Two strictly correlated electrons in a dot of 13 squares

In the continuous plane, the density ρ is constant on unit squares, listed with their lowest corners: A (1,0) 0.3, B (2,0) 0.15, C (3,0) 0.1, D (0,1) 0.4, E (1,1) 0.2, F (2,1) 0.15, G (3,1) 0.05, H (1,2) 0.2, J (2,2) 0.1, K (3,2) 0.05, L (1,3) 0.15, M (2,3) 0.1, P (3,3) 0.05. Pairs at distance d repel with w = 1/d. V is the least mean repulsion of any plan, a joint distribution of the 2 positions with density ρ.

Bounds on V are rounded outwards (lower ones down, upper ones up). Gaps come from the printed numbers.

With ∫rρ = (3.6, 3.4) and ∫r²ρ ≈ 16.33, the mean d² of a pair is at most about 2(16.33 − 24.52/2) = 8.14, which would need a fixed centre of mass. As w is falling and convex in d², V ≥ 0.350.

A plan on cell centres becomes a continuous one, with the same distances, when all particles slide together across their cells. This one gives V ≤ 0.420:
probability | cells | d² | repulsion, rounded
0.1 | AH | 4 | 0.500
0.15 | AL | 9 | 0.333
0.05 | AM | 10 | 0.316
0.05 | BD | 5 | 0.447
0.1 | BH | 5 | 0.447
0.1 | CE | 5 | 0.447
0.15 | DF | 4 | 0.500
0.05 | DG | 9 | 0.333
0.1 | DJ | 5 | 0.447
0.05 | DK | 10 | 0.316
0.05 | EM | 5 | 0.447
0.05 | EP | 8 | 0.354

For a lower bound, take any plan and round each coordinate up or down at random, independently and without bias, to a mesh of spacing h. That adds a variance of h²/6 on average, so if w″ ≤ κ the repulsion rises by at most κh²/6 for each pair and axis, or κh²/3 in all. Lowering 1/d to (3c² − d²)/(2c³) for d < c makes κ = 2/c³. Whatever the plan, each cell's weight goes equally to its corners, giving node occupations m. So for any potential u on the nodes, the rounded plan costs at least the mesh bound, Σmu + min(repulsion − Σu), minimized over all their configurations. For h = 1 and c = 2.6, with an optimal u rounded:
y = 0, x = 1, 2, 3, 4: m = 0.075, 0.1125, 0.0625, 0.025; u = 0.12, 0.137, 0.089, 0.013
y = 1, x = 0, 1, 2, 3, 4: m = 0.1, 0.225, 0.2, 0.1125, 0.0375; u = 0.142, 0.227, 0.256, 0.171, 0.052
y = 2, x = 0, 1, 2, 3, 4: m = 0.1, 0.2, 0.1625, 0.0875, 0.025; u = 0.137, 0.256, 0.284, 0.166, 0.069
y = 3, x = 1, 2, 3, 4: m = 0.0875, 0.1375, 0.075, 0.025; u = 0.171, 0.188, 0.118, 0.042
y = 4, x = 1, 2, 3, 4: m = 0.0375, 0.0625, 0.0375, 0.0125; u = 0.052, 0.069, 0.042, 0
Rounded down, Σmu is 0.3538 and the minimum is 0.0076, with particles at (2, 1) and (1, 3).

Finer meshes, with upper bounds from sliding plans across cells of side h (the best of which stands for V in gap/V), give
h | nodes | c | mesh bound | κh²/3, rounded up | V ≥ | V ≤ | gap/V | time
1 | 22 | 2.6 | 0.361 | 0.038 | 0.323 | 0.420 | 25% | 0.02 s
1/2 | 69 | 2.5 | 0.3763 | 0.0107 | 0.3656 | 0.3955 | 7.7% | 0.03 s
1/3 | 142 | 2.4 | 0.3809 | 0.0054 | 0.3755 | 0.3910 | 4.0% | 0.06 s
1/4 | 241 | 2.3 | 0.3836 | 0.0035 | 0.3801 | 0.3894 | 2.4% | 0.1 s
1/6 | 517 | 2.2 | 0.3855 | 0.0018 | 0.3837 | 0.3882 | 1.2% | 0.5 s
1/8 | 897 | 2.2 | 0.38580 | 0.00098 | 0.38482 | 0.38779 | 0.77% | 1 s

Averages over the finest plan (uncertified):
one electron in | its partner's position | distance
A, around (1.5, 0.5) | (1.9, 3.0) | 2.6
B, around (2.5, 0.5) | (1.0, 2.3) | 2.5
C, around (3.5, 0.5) | (1.2, 1.8) | 2.7
D, around (0.5, 1.5) | (2.8, 1.6) | 2.5
E, around (1.5, 1.5) | (2.9, 2.5) | 2.8
F, around (2.5, 1.5) | (0.3, 1.7) | 2.4
G, around (3.5, 1.5) | (0.7, 1.5) | 2.8
H, around (1.5, 2.5) | (2.0, 0.2) | 2.4
J, around (2.5, 2.5) | (0.7, 0.9) | 2.5
K, around (3.5, 2.5) | (0.9, 1.4) | 2.9
L, around (1.5, 3.5) | (1.8, 0.9) | 2.7
M, around (2.5, 3.5) | (1.3, 1.0) | 2.8
P, around (3.5, 3.5) | (1.4, 1.4) | 3.0